Casimir bounds for a Heisenberg magnet on an infinite comb

Site i has spin sᵢ and spin vector Sᵢ (ħ = 1). H is the sum of h over all shifts of the site numbers by multiples of 2. Enclose the ground-state energy per cell, e₀, for
  (a) h = S₁·S₂ + 3S₁·S₃, with spin 2 on site 1; 3/2 on site 2
  (b) h = 3S₁·S₂ + S₁·S₃, with all spins 1/2
  (c) h = 2S₁·S₂ + S₁·S₃, with spin 1 on site 1; 1/2 on site 2

(a) Giving each term its own lowest eigenvalue, e₀ ≥ −45/2. Larger blocks can do better, and the addition of angular momenta solves some of them. Translates of a term count as the same term.

If the spins of two groups of sites add up to p ≥ q, the scalar product of their spin vectors is at least −q(p + 1). Allowing stars (a site with some of its neighbours), write h as the sum of the left sides in
  (1/2)S₃·(S₁ + S₅) ≥ −(1/2)·2·5 = −5
  S₃·(S₁ + S₄ + S₅) ≥ −2·(13/2) = −13
The shared terms add up: (1/2)·2 + 1·2 = 3 for S₁·S₃. So e₀ ≥ −18.

For an upper bound, take the state, repeated every four sites, with
  S₁ᶻ = −2, S₂ᶻ = 3/2, S₃ᶻ = 2, S₄ᶻ = −3/2
A bond between separate factors of the state gives ⟨Sᵢᶻ⟩⟨Sⱼᶻ⟩. Two cells give e₀ ≤ [(−2)·(3/2) + 3·(−2)·2 + 2·(−3/2) + 3·2·(−2)]/2 = −15.

Hence −18 ≤ e₀ ≤ −15, a gap of 20% of the trial energy's depth below the spectrum's mean (at 0). A ring of 6 sites, which the trial state does not fit, gives −11.559 (uncertified).

(b) Term by term, e₀ ≥ −3.

Allowing stars, write h as the sum of the left sides in
  (5/2)S₁·S₂ ≥ −(5/2)·(1/2)·(3/2) = −15/8
  (1/2)S₃·(S₁ + S₄ + S₅) ≥ −(1/2)·(1/2)·(5/2) = −5/8
Here 5/2 + 1/2 = 3 for S₁·S₂; (1/2)·2 = 1 for S₁·S₃. So e₀ ≥ −5/2 = −2.5.

For an upper bound, take the state, repeated every two sites, with
  the singlet S₁·S₂ = −3/4
This gives ⟨h⟩ = 3·(−3/4) = −9/4 = −2.25.

Hence −2.5 ≤ e₀ ≤ −2.25, a gap of 11% of the trial energy's depth below the spectrum's mean (at 0). A ring of 12 sites gives −2.284 (uncertified).

(c) Term by term, e₀ ≥ −4.

Allowing stars, write h as the sum of the left sides in
  (3/2)S₁·S₂ ≥ −(3/2)·(1/2)·2 = −3/2
  (1/2)S₃·(S₁ + S₄ + S₅) ≥ −(1/2)·1·(7/2) = −7/4
Here 3/2 + 1/2 = 2 for S₁·S₂; (1/2)·2 = 1 for S₁·S₃. So e₀ ≥ −13/4 = −3.25.

For an upper bound, take the state, repeated every four sites, with
  S₄ + S₅ (spin 3/2) and S₃ + S₆ (spin 3/2) coupled to spin 0, with scalar product −15/4
In a group of sites at its largest spin p, Sᵢ acts as sᵢ/p times the group's spin, and an inner bond gives sᵢsⱼ. Two cells give e₀ ≤ [2·(−5/6) + 2·(−5/6) − 5/3]/2 = −5/2 = −2.5.

Hence −3.25 ≤ e₀ ≤ −2.5, a gap of 30% of the trial energy's depth below the spectrum's mean (at 0). A ring of 8 sites gives −3.015.